LiBe⁶⁺ at a bond length of 1.5: bounding the mean distance from the nucleus of charge 4 from both sides by a moment bootstrap

An electron moves around two fixed nuclei on the z axis: A, of charge 4, at z = −0.75, and B, of charge 3, at z = 0.75. Its distances are a from A and b from B. E is the ground-state energy. In atomic units, without the constant Coulomb energy between A and B,
  H = −∇²/2 + V, with V = −4/a − 3/b.
Take it as known from a trial state that E ≤ −10.02254. The trial state's other means are not bounds, however. The task is to bound the mean distance from the nucleus of charge 4 in the exact state, without a basis set.

The configurations are |a − b| ≤ 1.5 ≤ a + b. Let c = (a² + b² − 2.25)/(2ab), the cosine of the angle between the directions to A and B. The lowest state is unique and has no nodes, so it is a function of a and b. With Δ = ∇²,
  |∇a|² = 1, |∇b|² = 1, ∇a·∇b = c, Δa = 2/a, Δb = 2/b.
The quantity to bound is the mean of O = a. In the trial state, which comes from a large variational calculation, this mean is about 0.381 (computed).

Let ψ be the lowest state, ⟨X⟩ the mean of X with weight |ψ|², and g = ∇ ln ψ. For any function f, ⟨f(H − E)⟩ = 0, which after integrating by parts reads
  ⟨f|g|²/2 + f(V − E) − Δf/4⟩ = 0.
For any vector field Y, integrating by parts gives
  ⟨Y·g + div Y/2⟩ = 0,
where div(h∇v) = ∇h·∇v + hΔv. Here Y and ∇f must stay bounded near the charges, have no jumps, and grow at most like a power, so that no boundary term is left. The bootstrap keeps a few of these identities, forgets that they come from a wave function, and allows any probability distribution of the configuration and of g that satisfies them. The bound is the most extreme mean of any allowed distribution. An identity that this distribution already satisfies can't improve it alone. One that it violates may not either, if other distributions tie with it. To prove a bound, add the identities with multipliers, so that f and Y become sums. Completing the square in g gives
  ⟨f(V − E) − Δf/4 + div Y/2 − |Y|²/(2f)⟩ ≤ 0, provided that f ≥ 0.
As f ≥ 0, this stays true with E raised to −10.02254. Call the function in these brackets U. Then if O + U ≥ C everywhere, ⟨O⟩ ≥ C, and if O − U ≤ C everywhere, ⟨O⟩ ≤ C. “Proved” means that this was verified rigorously for all configurations by Bernstein subdivision. Proved bounds are rounded outwards. Limits are for ε → 0⁺, and a vanishing probability can still add to a mean that is large there. The distributions are rounded, so they meet even the kept identities only to within about 3% of their terms.

Each round scans a list of 27 simple identities (26 for the upper bound) for single additions, taking each f with its matching Y. It also looks for groups, by adding all the identities up to some degree and, if they gain, dropping the least useful in turn. It sets aside additions that gain too little, are numerically doubtful, or would bring more than 6 new identities or 14 in all. Of the rest it keeps the one with the largest estimate of ln(old gap/new gap)/(n + 1), even if another has a better bound. Here n is the number of identities added, and the gap is to the trial state's mean of O. Any other additions shown are picked afterwards, and only if their bounds are worse and don't nearly tie. The tests on the distributions also come afterwards, and play no part in the choice.

First the lower bound. Start with (1), (2) and (3):
  (1) f = 1: ⟨|g|²⟩/2 − 4⟨1/a⟩ − 3⟨1/b⟩ − E = 0.
  (2) Y = ∇a: ⟨∇a·g⟩ + ⟨1/a⟩ = 0.
  (3) Y = ∇b: ⟨∇b·g⟩ + ⟨1/b⟩ = 0.
With f = 0.001 and Y = 0.01∇a + 0.004∇b, ⟨O⟩ ≥ 0.06 is proved.

Round 1. Some of the candidate identities:
  (4) f = b: ⟨b|g|²⟩/2 − ⟨1/b⟩/2 − 3 − 4⟨b/a⟩ − E⟨b⟩ = 0.
  (5) Y = b∇a: ⟨b∇a·g⟩ + ⟨b/a⟩ + ⟨c⟩/2 = 0.
  (6) Y = b∇b: ⟨b∇b·g⟩ + 3/2 = 0.
  (7) f = a: ⟨a|g|²⟩/2 − ⟨1/a⟩/2 − 4 − 3⟨a/b⟩ − E⟨a⟩ = 0.
  (8) Y = a∇a: ⟨a∇a·g⟩ + 3/2 = 0.
  (9) Y = a∇b: ⟨a∇b·g⟩ + ⟨a/b⟩ + ⟨c⟩/2 = 0.
  (10) f = b²: ⟨b²|g|²⟩/2 − 3/2 − 4⟨b²/a⟩ − 3⟨b⟩ − E⟨b²⟩ = 0.
  (11) Y = b²∇a: ⟨b²∇a·g⟩ + ⟨b²/a⟩ + ⟨bc⟩ = 0.
  (12) Y = b²∇b: ⟨b²∇b·g⟩ + 2⟨b⟩ = 0.
Adding identities to those kept so far would give (computed):
  (4), (5) and (6): ⟨O⟩ ≥ 0.24
  (7), (8) and (9): ⟨O⟩ ≥ 0.21
  (10), (11) and (12): ⟨O⟩ ≥ 0.22
  (4), (5) and (7): ⟨O⟩ ≥ 0.32
Keep (4), (5) and (7). Leaving one of them out would give, for example (computed):
  (4) and (5) alone: ⟨O⟩ ≥ 0.24
  (4) and (7) alone: ⟨O⟩ ≥ 0.16
With f = 0.0682 − 0.041a + 0.319b and Y = (0.0008 + 1.45b)∇a + 0.224∇b, ⟨O⟩ ≥ 0.315 is proved.
The allowed distribution with the smallest ⟨O⟩ is about this one (computed), which no wave function has:
  probability 0.514 at a = 0.265, b = 1.765 (on the axis, on the side of A), with g = −4.13∇a − 0.36∇b
  probability 0.45 at a = 0.205, b = 1.295 (between A and B, on the side of A), with g = −3.97∇a − 0.47∇b
  probability 0.029 at a = 1.6, b = 0.1 (on the axis, on the side of B), with g = −4.23∇a − 6.49∇b
  probability 0.007 at a = 1.45, b = 0.05 (between A and B, on the side of B), with g = −2.97∇a − 9.07∇b
  probability 0.032ε at a = 1/ε + 1.5, b = 1/ε (far away, on the axis, on the side of B), with g = −5.22∇a

Round 2. Some of the candidate identities, tested on this distribution with E = −10.02254:
  (9) as above.
    Here the left side is −1.02 + 0.82 + 0.04 ≈ −0.16.
  (13) f = a³: ⟨a³|g|²⟩/2 − 3⟨a⟩ − 3⟨a³/b⟩ − 4⟨a²⟩ − E⟨a³⟩ = 0.
    Here the left side tends to +∞.
  (14) Y = a³∇b: ⟨a³∇b·g⟩ + ⟨a³/b⟩ + 3⟨a²c⟩/2 = 0.
    Here the left side tends to −∞.
  (6) as above.
    Here the left side is −2.23 + 1.50 ≈ −0.73.
  (15) Y = a³∇a: ⟨a³∇a·g⟩ + 5⟨a²⟩/2 = 0.
    Here the left side tends to −∞.
  (8) as above.
    Here the left side is −1.54 + 1.50 ≈ −0.04.
Adding identities to those kept so far would give (computed):
  (9): no gain (meaning under about 1% of what is left to gain)
  (6): ⟨O⟩ ≥ 0.321
  (8): ⟨O⟩ ≥ 0.319
  (13), (14) and (15): ⟨O⟩ ≥ 0.354
Keep (13), (14) and (15). Leaving one of them out would give, for example (computed):
  (13) and (14) alone: ⟨O⟩ ≥ 0.352
  (13) and (15) alone: ⟨O⟩ ≥ 0.352
With f = 0.08193 − 0.057a + 0.135b + 0.005a³ and Y = (0.21 + 0.6b − 0.03a³)∇a + (0.095 + 0.01a³)∇b, ⟨O⟩ ≥ 0.353 is proved.

Round 3. Some of the candidate identities:
  (16) Y = a²∇b: ⟨a²∇b·g⟩ + ⟨a²/b⟩ + ⟨ac⟩ = 0.
Adding identities to those kept so far would give (computed):
  (16): ⟨O⟩ ≥ 0.3548
  (11): no gain
  (6): ⟨O⟩ ≥ 0.3566
  (9): ⟨O⟩ ≥ 0.3564
  (8): ⟨O⟩ ≥ 0.3557
  (6) and (8): ⟨O⟩ ≥ 0.3653
Keep (6) and (8). With f = 0.27017 − 0.1826a + 0.1263b + 0.005a³ and Y = (0.849 − 0.5a + 0.6b − 0.01a³)∇a + (0.137 − 0.017b − 0.01a³)∇b, ⟨O⟩ ≥ 0.3645 is proved.

Round 4. Some of the candidate identities:
  (17) f = ab: ⟨ab|g|²⟩/2 − ⟨a/b⟩/2 − ⟨b/a⟩/2 − 3⟨a⟩ − 4⟨b⟩ − ⟨c⟩/2 − E⟨ab⟩ = 0.
  (18) Y = ab∇a: ⟨ab∇a·g⟩ + 3⟨b⟩/2 + ⟨ac⟩/2 = 0.
  (19) Y = ab∇b: ⟨ab∇b·g⟩ + 3⟨a⟩/2 + ⟨bc⟩/2 = 0.
Adding identities to those kept so far would give (computed):
  (12): ⟨O⟩ ≥ 0.3655
  (17), (18) and (19): ⟨O⟩ ≥ 0.3678
  (10) and (11): ⟨O⟩ ≥ 0.3690
  (9): ⟨O⟩ ≥ 0.3667
Keep (10) and (11). Leaving one of them out would give, for example (computed):
  (10) alone: ⟨O⟩ ≥ 0.3655
  (11) alone: ⟨O⟩ ≥ 0.3657
With f = 0.22922 − 0.1848a + 0.2695b − 0.066b² + 0.018a³ and Y = (0.573 − 0.5a + 1.3b − 0.3b² + 0.06a³)∇a + (0.2303 − 0.095b − 0.01a³)∇b, ⟨O⟩ ≥ 0.3684 is proved.

Now the upper bound. Start with (1), (2) and (3).
No bound is found with these alone, so the search first adds (16), (20) and (21):
  (20) f = a²: ⟨a²|g|²⟩/2 − 3/2 − 3⟨a²/b⟩ − 4⟨a⟩ − E⟨a²⟩ = 0.
  (21) Y = a²∇a: ⟨a²∇a·g⟩ + 2⟨a⟩ = 0.
With f = 0.066 + 0.179a² and Y = (0.266 + 0.02a²)∇a + (0.63a² − 0.01)∇b, ⟨O⟩ ≤ 0.61 is proved.
The allowed distribution with the largest ⟨O⟩ is about this one (computed), which no wave function has:
  probability 0.562 at a = 0.78, b = 2.28 (on the axis, on the side of A), with g = −1.59∇a − 2.13∇b
  probability 0.4 at a = 0.28, b = 1.22 (between A and B, on the side of A), with g = −3.34∇a − 0.49∇b
  probability 0.038 at a = 1.35, b = 0.15 (between A and B, on the side of B), with g = −0.77∇a − 2.9∇b
  probability 0.96ε at a = ε, b = 1.5 + ε (at A), with g = −4.03∇a + 0.15∇b
  probability 0.18ε at a = 1.5 + ε, b = ε (at B), with g = −0.66∇a − 3∇b

Round 1. Some of the candidate identities, tested on this distribution with E = −10.02254:
  (22) f = a²b: ⟨a²b|g|²⟩/2 − ⟨a²/b⟩/2 − 3⟨b⟩/2 − 3⟨a²⟩ − 4⟨ab⟩ − ⟨ac⟩ − E⟨a²b⟩ = 0.
    Here the left side is 5.57 − 0.52 − 2.66 − 1.33 − 4.58 − 0.28 + 8.30 ≈ 4.50.
  (23) Y = a²b∇a: ⟨a²b∇a·g⟩ + 2⟨ab⟩ + ⟨a²c⟩/2 = 0.
    Here the left side is −2.99 + 2.29 + 0.12 ≈ −0.58.
  (9) as above.
    Here the left side is −1.42 + 0.90 + 0.06 ≈ −0.46.
  (5) as above.
    Here the left side is −6.15 + 4.83 + 0.06 ≈ −1.26.
  (24) Y = a²b∇b: ⟨a²b∇b·g⟩ + 3⟨a²⟩/2 + ⟨abc⟩ = 0.
    Here the left side is −2.81 + 0.66 + 0.86 ≈ −1.29.
  (12) as above.
    Here the left side is −9.17 + 3.55 ≈ −5.62.
  (6) as above.
    Here the left side is −3.39 + 1.50 ≈ −1.89.
Adding identities to those kept so far would give (computed):
  (9): ⟨O⟩ ≤ 0.526
  (5): ⟨O⟩ ≤ 0.513
  (22), (23) and (24): ⟨O⟩ ≤ 0.444
  (12): ⟨O⟩ ≤ 0.520
  (6): ⟨O⟩ ≤ 0.514
Keep (22), (23) and (24). Leaving one of them out would give, for example (computed):
  (22) and (23) alone: ⟨O⟩ ≤ 0.533
  (22) and (24) alone: ⟨O⟩ ≤ 0.540
With f = 0.175 + 0.214a² + 0.004a²b and Y = (0.7 − 0.1a² + 0.45a²b)∇a + (0.028 + 0.97a² − 0.45a²b)∇b, ⟨O⟩ ≤ 0.445 is proved.
The allowed distribution with the largest ⟨O⟩ is about this one (computed), which no wave function has:
  probability 0.8645 at a = 0.388, b = 1.454 (on the side of A), with g = −3.76∇a − 0.36∇b
  probability 0.083 at a = 0.2, b = 1.7 (on the axis, on the side of A), with g = −3.95∇a − 0.2∇b
  probability 0.029 at a = 1.34, b = 0.17 (on the side of B), with g = −1.17∇a − 2.91∇b
  probability 0.023 at a = 2.1, b = 0.6 (on the axis, on the side of B), with g = −1.28∇a − 2.76∇b
  probability 0.0005 at a = 4.6, b = 4.7 (on the side of A), with g = −8.5∇a + 4.74∇b
  probability 0.98ε at a = ε, b = 1.5 + ε (at A), with g = −4∇a − 0.16∇b
  probability 0.0027ε³ at a = 1/ε + 1.5, b = 1/ε (far away, on the axis, on the side of B), with g = −113∇a + 113∇b

Round 2. Some of the candidate identities, tested on this distribution with E = −10.02254:
  (19) as above.
    Here the left side is −0.481 + 0.662 + 0.084 ≈ 0.265.
  (15) as above.
    Here the left side is −1.14 + 0.74 ≈ −0.40.
  (9) as above.
    Here the left side is −0.479 + 0.550 + 0.045 ≈ 0.116.
  (4) as above.
    Here the left side is 10.3 − 0.4 − 3.0 − 21.7 + 14.2 ≈ −0.6.
  (5) as above.
    Here the left side is −5.38 + 5.43 + 0.05 ≈ 0.10.
  (6) as above.
    Here the left side is −1.17 + 1.50 ≈ 0.33.
  (17) as above.
    Here the left side is 4.08 − 0.28 − 2.71 − 1.32 − 5.68 − 0.05 + 5.64 ≈ −0.32.
  (18) as above.
    Here the left side is −2.10 + 2.13 + 0.02 ≈ 0.05.
Adding identities to those kept so far would give (computed):
  (19): ⟨O⟩ ≤ 0.438
  (15): ⟨O⟩ ≤ 0.430
  (9): ⟨O⟩ ≤ 0.434
  (4), (5) and (6): ⟨O⟩ ≤ 0.435
  (17), (18) and (19): ⟨O⟩ ≤ 0.434
Keep (15). With f = 0.097 + 0.238a² + 0.012a²b and Y = (0.39 + 0.12a² − 0.06a³ + 0.5a²b)∇a + (0.019 + 0.94a² − 0.44a²b)∇b, ⟨O⟩ ≤ 0.432 is proved.
One more round was tried, but did not end in a better proved bound.

Together, 0.3684 ≤ ⟨O⟩ ≤ 0.432.